A particle in a polyomino of 22 squares

· · A · · · ·
· B C D E F G
· H I J K L ·
· M N O P Q ·
R S T U · · ·
· V · · · · ·

A to V are unit squares. Bound the lowest eigenvalue λ of the continuum −∇² in the lettered region, with ψ = 0 on its walls. Then bound the probabilities of some well-occupied squares.

Bounds, including those on probabilities, are rounded outwards (lower ones down, upper ones up). Gaps and the probabilities' ranges come from the printed bounds.

Enlarging the region lowers λ, so the enclosing 7×6 box gives λ ≥ π²(1/49 + 1/36) ≥ 0.4755. Rounding it into a disc of the same area 22 also lowers it (Faber–Krahn), so λ ≥ 2.4048²π/22 ≥ 0.8258. Along a wall-to-wall chord of length ℓ, the kinetic energy is at least π²/ℓ² per unit probability. Summed over the axis-parallel chords through a point, 1/ℓ² is 1/36 + 1/25 = 61/900 in B and C; 1/25 + 1/25 = 2/25 in H, I, M and N; 1/36 + 1/16 = 13/144 in D; 1/25 + 1/16 = 41/400 in J, O, S and T; 1/16 + 1/16 = 1/8 in U; 1/36 + 1/9 = 5/36 in E and F; and no less in A, G, K, L, P, Q, R and V. So λ ≥ 61π²/900 ≥ 0.6689.

The inscribed 5×3 rectangle BCDEFHIJKLMNOPQ gives λ ≤ 34π²/225 ≤ 1.492. A better trial state mixes the normalized ground states of two rectangles, each extended by zero: u₁ on BCDEFHIJKLMNOPQ (5×3, level 1.492) and u₂ on BCDHIJMNOSTU (3×4, level 1.714). Where they overlap, (∫uᵢuⱼ, ∫∇uᵢ·∇uⱼ) is (0.652, 0.661) for u₁u₂. These are rounded to the safe side, and ψ = 5u₁ + 3u₂ has ∫ψ² ≥ 53.56 and ∫|∇ψ|² ≤ 72.556, so λ ≤ 1.355.

Hersch's method gives each shared edge its own number p, and adds p∫ψ² over that edge to the energy on one side and −p∫ψ² on the other, which changes nothing in total. Each square then separates into intervals with these Robin coefficients at their ends (∞ at walls), and λ is at least the lowest square's level. The table gives each interval's two coefficients and its ground state, with rounded constants and coordinates measured within the square, and adds up the exact levels, each rounded down.

square | x ends: ground state | y ends: ground state | level ≥
A | (∞, ∞): sin(πx) | (−2.96, ∞): sinh(2.94(1−y)) | 9.869 − 8.665 = 1.204
B | (∞, −1): x | (−0.58, ∞): sin(1.08(1−y)) | 1.159
C | (1, 0.12): cos(0.942x − 0.82) | (−0.63, 2.96): sin(0.510(1−y) + 0.17) | 0.887 + 0.259 = 1.146
D | (−0.12, 0.31): cos(0.379x + 0.31) | (−0.64, ∞): sin(1.00(1−y)) | 0.143 + 1.005 = 1.148
E | (−0.31, 0.86): sin(0.489(1−x) + 0.52) | (−0.67, ∞): sin(0.963(1−y)) | 0.238 + 0.927 = 1.165
F | (−0.86, 2.96): sinh(0.514(1−x) + 0.18) | (−0.47, ∞): sin(1.20(1−y)) | −0.264 + 1.431 = 1.167
G | (−2.96, ∞): sinh(2.94(1−x)) | (∞, ∞): sin(πy) | −8.665 + 9.869 = 1.204
H | (∞, −0.78): sin(0.795x) | (0.04, 0.58): cos(0.728y − 0.055) | 0.631 + 0.529 = 1.160
I | (0.78, −0.07): cos(0.725x − 0.82) | (0.09, 0.63): cos(0.788y − 0.11) | 0.526 + 0.621 = 1.147
J | (0.07, 0.36): cos(0.630x − 0.11) | (0.2, 0.64): cos(0.865y − 0.23) | 0.396 + 0.747 = 1.143
K | (−0.36, 0.94): sin(0.449(1−x) + 0.45) | (0.38, 0.67): cos(0.974y − 0.37) | 0.202 + 0.949 = 1.151
L | (−0.94, ∞): sin(0.422(1−x)) | (0.6, 0.47): cos(0.989y − 0.55) | 0.177 + 0.978 = 1.155
M | (∞, −0.73): sin(0.876x) | (0.5, −0.04): cos(0.617y − 0.68) | 0.767 + 0.380 = 1.147
N | (0.73, 0.06): cos(0.808x − 0.73) | (0.77, −0.09): cos(0.703y − 0.83) | 0.653 + 0.494 = 1.147
O | (−0.06, 0.76): cos(0.726x + 0.082) | (1.34, −0.2): sin(0.790y + 0.53) | 0.526 + 0.624 = 1.150
P | (−0.76, 0.98): sinh(0.700(1−x) + 0.90) | (∞, −0.38): sin(1.28y) | −0.490 + 1.645 = 1.155
Q | (−0.98, ∞): sin(0.244(1−x)) | (∞, −0.6): sin(1.05y) | 0.059 + 1.108 = 1.167
R | (∞, −2.96): sinh(2.94x) | (∞, ∞): sin(πy) | −8.665 + 9.869 = 1.204
S | (2.96, −0.45): sin(0.793x + 0.26) | (2.96, −0.5): sin(0.728y + 0.24) | 0.628 + 0.529 = 1.157
T | (0.45, 0.1): cos(0.707x − 0.57) | (∞, −0.77): sin(0.812y) | 0.500 + 0.659 = 1.159
U | (−0.1, ∞): sin(1.50(1−x)) | (∞, −1.34): sinh(1.05y) | 2.263 − 1.093 = 1.170
V | (∞, ∞): sin(πx) | (∞, −2.96): sinh(2.94y) | 9.869 − 8.665 = 1.204

Hence λ ≥ 1.143, set by J. Subdividing tightens this. Each row below uses the optimal p on its grid for the lower bound, and Rayleigh–Ritz with piecewise biquadratic functions for the upper one. Graded parts grow as 1:3:5:… from both ends.

parts per side | numbers p | functions | lower | upper | gap/upper | time
1 | 31 | 63 | 1.150 | 1.206 | 4.6% | 7 ms
2 equal | 150 | 301 | 1.169 | 1.200 | 2.6% | 20 ms
4 equal | 652 | 1305 | 1.182 | 1.197 | 1.3% | 50 ms
8 equal | 2712 | 5425 | 1.1897 | 1.1959 | 0.52% | 0.3 s
8 graded | 2712 | 5425 | 1.1922 | 1.1954 | 0.27% | 0.4 s
16 graded | 11056 | 22113 | 1.19434 | 1.19524 | 0.075% | 2.0 s

The certificate's 1.143 closes 86% of the gap between Faber–Krahn's 0.8258 and the upper bound 1.19524.

Add a potential ±v where the ground state has probability P. As a trial state it gives λ(±v) ≤ λ ± vP, so with λ ≤ 1.19524, Hersch's lower bounds on λ(+v) and λ(−v) confine P.

place | v | λ(+v) ≥ | λ(−v) ≥ | proved range of P | best trial state
J | 0.2 | 1.22972 | 1.15596 | 17.2% to 19.7% | 18.4%
I | 0.2 | 1.22488 | 1.16065 | 14.8% to 17.3% | 16.1%
N | 0.2 | 1.21940 | 1.16606 | 12.0% to 14.6% | 13.3%
O | 0.2 | 1.21681 | 1.16938 | 10.7% to 13.0% | 11.8%